Two strictly correlated electrons in a power-law cloud with a Gaussian core

In continuous three-dimensional space, two electrons have a density ρ that is the sum of a part ∝ exp(−r²), holding 1.5, and a part ∝ (1 + r²/100)⁻⁴, holding 0.5. Pairs at distance d repel with w = 1/d. V is the least mean repulsion of any plan, a joint distribution of the two positions with density ρ.

Bounds on the repulsion are rounded outwards (lower ones down, upper ones up). Gaps come from the printed numbers.

The distance is at most r₁ + r₂, with equality on opposite sides of the centre. Its mean is therefore at most ∫rρ ≈ 1.5·1.128 + 0.5·8.488 = 5.936, and as w is falling and convex, V ≥ w(∫rρ) ≥ 0.168. Placing the second electron at −r₁ gives V ≤ ∫ρ/(4r) ≤ 0.445. Convexity also makes it best to match small radii with large ones, since swapping partners brings two distances closer together whenever one pair has both larger radii. With N(r) the mean number within r, the optimal plan has N(r₁) = t and N(r₂) = 2 − t, for t uniform in (0, 1). The two radii meet at r = 1.30.

To bound its energy, cut t into K equal slices. Since w is convex, a pair's mean repulsion in a slice is at least w at its mean distance (Jensen), and at most the chord of w there, drawn across all distances that the positions' ranges allow (w at the least, if they are unbounded). For K = 5, with the chords from unrounded radii:
t | inner radius | outer radius | mean distance | repulsion ≥ | ≤
0 to 0.2 | 0 to 0.603 | 8.48 to ∞ | 0.441 + 13.2 | 0.0733 | 0.1180
0.2 to 0.4 | 0.603 to 0.800 | 4.50 to 8.48 | 0.706 + 6.43 | 0.1401 | 0.1531
0.4 to 0.6 | 0.800 to 0.966 | 1.86 to 4.50 | 0.8839 + 2.702 | 0.2788 | 0.3121
0.6 to 0.8 | 0.966 to 1.13 | 1.52 to 1.86 | 1.046 + 1.669 | 0.3683 | 0.3716
0.8 to 1 | 1.13 to 1.30 | 1.30 to 1.52 | 1.2121 + 1.4035 | 0.3823 | 0.3845

Averaging over the slices, with the last upper bound standing for V in gap/V:
K | V ≥ | V ≤ | gap/V | time
1 | 0.168 | 0.769 | 238% | <0.01 s
2 | 0.238 | 0.410 | 68% | <0.01 s
5 | 0.24856 | 0.26786 | 7.6% | 0.01 s
20 | 0.25256 | 0.25437 | 0.72% | 0.03 s
100 | 0.252919 | 0.253065 | 0.058% | 0.1 s
500 | 0.2529449 | 0.2529605 | 0.0062% | 0.8 s

The dual certificate is the Kantorovich potential u, with u′(r) = w′(r + f), where f is the partner's radius, and u(∞) = 0. Then u(r₁) + u(r₂) − w(d) is greatest on the plan, where it equals 0.521, so V = ∫ρu − 0.521. Uncertified values:
r | N(r) | f | w(r + f) | u(r) | u(f)
0.21 | 0.010 | 22.7 | 0.044 | 0.521 | 0.044
0.36 | 0.049 | 14.8 | 0.066 | 0.520 | 0.066
0.54 | 0.150 | 9.82 | 0.097 | 0.519 | 0.098
0.71 | 0.302 | 6.37 | 0.141 | 0.517 | 0.145
0.84 | 0.447 | 3.45 | 0.233 | 0.513 | 0.241
0.97 | 0.606 | 1.85 | 0.355 | 0.499 | 0.376
1.1 | 0.767 | 1.56 | 0.376 | 0.482 | 0.415
1.2 | 0.887 | 1.415 | 0.382 | 0.467 | 0.436
1.3 | 0.999 | 1.303 | 0.384 | 0.453 | 0.452
1.7 | 1.324 | 1.027 | 0.367 | 0.396 | 0.492
4.5 | 1.600 | 0.800 | 0.189 | 0.195 | 0.514
9.8 | 1.850 | 0.541 | 0.097 | 0.099 | 0.519